The transverse-field Ising model on a chain of three edge-sharing tetrahedra, at Γ = 3

With Pauli matrices on 8 sites, H = C − Γ Σ Xᵢ and C = Σ J ZᵢZⱼ over 16 bonds:
J = 1 on 1–2, 1–3, 1–4, 2–3, 2–4, 3–4, 3–5, 3–6, 4–5, 4–6, 5–6, 5–7, 5–8, 6–7, 6–8, 7–8
Bound the lowest energy E₀.

Bounds are rounded outwards (lower ones down, upper ones up), and the values g(b) are rounded down before they are summed. Errors come from the printed bounds.

C is least, −8, in 2 configurations, such as {1,2,5,6} down, which frustrates 1–2, 3–4, 5–6, 7–8. So −8 − 8×3 = −32 ≤ E₀ ≤ −24, the energy with every X = 1. Give each site half of its bonds' energy, of size at most ½Σ|J|. Xᵢ anticommutes with that, so E₀ ≥ −4×√(3² + 1.5²) − 4×√(3² + 2.5²) ≥ −29.037. That ignores frustration. Sharing out only 0.85C, and bounding the rest by C's minimum, E₀ ≥ −0.15×8 − 4×√(3² + 1.275²) − 4×√(3² + 2.125²) ≥ −28.945.

No off-diagonal element is positive, so E₀ ≥ min Hψ/ψ over configurations, for any ψ > 0 (Barta). Take ψ = r^(C/2) with r = 0.87. If flipping site i raises C by 2bᵢ, then Hψ/ψ = Σ g(bᵢ) with g(b) = −b/2 − 3×0.87ᵇ, which is at least −3.996 at b = 5, −3.476 at 3, −3.11 at 1, −2.949 at −1, −3.056 at −3, −3.52 at −5. The worst configuration at each value of C:
C | configurations | down spins of the worst | Hψ/ψ
−8 | 2 | {1,2,5,6} | 4g(3) + 4g(1) ≥ −26.344
−6 | 8 | {1,5,6} | 3g(3) + 4g(1) + g(−1) ≥ −25.817
−4 | 40 | {1,3,4,7} | 2g(3) + 4g(1) + 2g(−1) ≥ −25.29
−2 | 80 | {1,2,5} | g(5) + 4g(1) + 2g(−1) + g(−3) ≥ −25.39
0 | 54 | {1,5} | g(5) + g(3) + 5g(−1) + g(−3) ≥ −25.273
2 | 16 | {1,3,4} | g(3) + 2g(1) + 3g(−1) + 2g(−3) ≥ −24.655
4 | 24 | {1,7} | 2g(3) + 2g(−1) + 4g(−3) ≥ −25.074
6 | 16 | {3} | g(5) + 2g(−1) + 5g(−3) ≥ −25.174
8 | 6 | {1,2} | 2g(1) + 2g(−1) + 2g(−3) + 2g(−5) ≥ −25.27
10 | 8 | {1} | g(3) + g(−1) + 4g(−3) + 2g(−5) ≥ −25.689
16 | 2 | {} | 4g(−3) + 4g(−5) ≥ −26.304
So Barta's bound is E₀ ≥ −26.344.

The eigenvector certifies −25.00700 ≤ E₀ ≤ −25.00699. It has mean X ≈ 0.97, and weight ≈ 0.028 on the 2 minima of C. Optimized Barta and Rayleigh bounds, with sizes counted after symmetry, and errors from that upper end relative to the 1.00699 that it gains below −24:
  log ψ ∝ C (1 parameter): −26.336 (132%) and −24.992 (1.5%)
  a weight per bond (4 parameters): −25.515 (50%) and −24.9986 (0.83%)
  + ZᵢZⱼ at distance 2 (5 parameters): −25.149 (14%) and −25.00664 (0.035%)
  + all ZᵢZⱼ (6 parameters): −25.105 (9.7%) and −25.00686 (0.013%)
  + any function of each bᵢ (10 parameters): −25.0152 (0.82%) and −25.00699 (<0.01%)
Minimizing ⟨H⟩ subject only to ⟨O†O⟩ ≥ 0 needs no enumeration. It gives −25.032 (2.5%; 20 moments) with O spanned by 1 and single Paulis, −25.032 (2.5%; 41 moments) with bond ZZ too and −25.00706 (<0.01%; 181 moments, 0.5 s) with all bond strings.

The two simple lower bounds at other fields, each retuned, with wC shared out among the sites and the rest bounded by C's minimum:
Γ | w | anticommutation ≥ | r | Barta ≥ | E₀ ≤
0.25 | 0.05 | −9.77 | 0.56 | −8.74 | −8.16
1 | 0.3 | −14.99 | 0.737 | −12.55 | −10.60
10 | 1 | −81.68 | 0.9537 | −80.85 | −80.36